Thermal magnetization of the spin-½ anisotropic XY antiferromagnet in a field on the branched chain at T = 10

The infinite branched chain has sites A, B and C in each cell (x). The bonds are A–B, A–C, A–C(−1) and their translates, where a bare letter means cell 0. Each site has Pauli matrices X, Y, Z, and H is the sum of 2 XᵢXⱼ + YᵢYⱼ over bonds and −3 Zᵢ over sites. Bound ⟨Z₁⟩, where spin 1 is on A, in any equilibrium state at temperature T = 10 that has all of H's symmetries.

Bounds are rounded outwards (lower ones down, upper ones up), unless marked "about". Gaps come from the printed numbers.

In equilibrium no local operator a can lower the free energy, which gives the energy–entropy balance ⟨a†[H,a]⟩/T ≥ ⟨a†a⟩ ln(⟨a†a⟩/⟨aa†⟩). The right side is convex, and so at least its tangent (1 + t)⟨a†a⟩ − c⟨aa†⟩ whenever c ≥ eᵗ.

Number the nearby sites 2 = B, 3 = C, 4 = C(−1). Then [H, X₁] = −2iZ₁Y₂ − 2iZ₁Y₃ − 2iZ₁Y₄ − 6iY₁ and [H, Z₁] = −4iY₁X₂ + 2iX₁Y₂ − 4iY₁X₃ + 2iX₁Y₃ − 4iY₁X₄ + 2iX₁Y₄, and so on. Symmetry, with complex conjugation, reduces the averages needed below to m₁ = ⟨Z₁⟩, m₂ = ⟨X₁X₂⟩, m₃ = ⟨Y₁Y₂⟩, m₄ = ⟨Y₁Y₃⟩, m₅ = ⟨X₁X₃⟩, m₆ = ⟨Z₂⟩ and m₇ = ⟨Z₁X₂X₃⟩. Each inequality is scaled to whole numbers.

For a lower bound:
a = X₁ + iY₁ has ⟨a†a⟩ = 2 − 2m₁, ⟨aa†⟩ = 2 + 2m₁ and ⟨a†[H,a]⟩ = −12 + 12m₁ − 4m₂ − 2m₃ − 4m₄ − 8m₅, and with t = 1/8, c = 17/15 gives −71 + 343m₁ − 24m₂ − 12m₃ − 24m₄ − 48m₅ ≥ 0.
a = −iY₂ + X₁Z₂ + iY₁Z₂ has ⟨a†a⟩ = 3 − 2m₁ − 2m₂, ⟨aa†⟩ = 3 + 2m₁ + 2m₂ and ⟨a†[H,a]⟩ = −4 + 8m₁ − 2m₂ + 4m₃ − 4m₄ − 8m₅ + 4m₆ + 8m₇, and with t = 1/4, c = 9/7 gives −41 + 822m₁ + 682m₂ + 56m₃ − 56m₄ − 112m₅ + 56m₆ + 112m₇ ≥ 0.
Added with weights 25, 1, these make −1816 + 9397m₁ + 82m₂ − 244m₃ − 656m₄ − 1312m₅ + 56m₆ + 112m₇ ≥ 0. As no m exceeds 1 in size, m₁ ≥ −646/9397, about −0.069.

For an upper bound:
a = X₁ − iY₁ has ⟨a†a⟩ = 2 + 2m₁, ⟨aa†⟩ = 2 − 2m₁ and ⟨a†[H,a]⟩ = 12 + 12m₁ − 4m₂ − 2m₃ − 4m₄ − 8m₅, and with t = 1, c = 11/4 gives 27 − 83m₁ − 4m₂ − 2m₃ − 4m₄ − 8m₅ ≥ 0.
As no m exceeds 1 in size, m₁ ≤ 45/83, about 0.542.

Imposing this for every a on k connected sites, at 12 equally spaced t up to ±1.1, with stationarity and positive density matrices on k + 1 sites, is a semidefinite program. Gaps are relative to a 14-site cluster's uncertified 0.27.
k | shapes of k sites | unknown averages | m₁ ≥ | m₁ ≤ | gap | time
1 | 3 | 9 | −0.086 | 0.470 | 206% | 0.3 s
2 | 2 | 35 | 0.204 | 0.337 | 49% | 0.2 s
3 | 3 | 131 | 0.243 | 0.304 | 23% | 5 s

At k = 3, the range is [−0.988, 0.988] without the balance inequalities, [0.241, 0.438] with only the negative t, [0.198, 0.306] with only the positive t, and [0.238, 0.307] with four t up to ±0.9. Leaving out stationarity gives [0.224, 0.322]. At other temperatures, with the t spaced to suit, it is [0.072, 0.077] at T = 40, [0.137, 0.156] at T = 20, [0.358, 0.527] at T = 5 and [0.391, 0.728] at T = 5/2.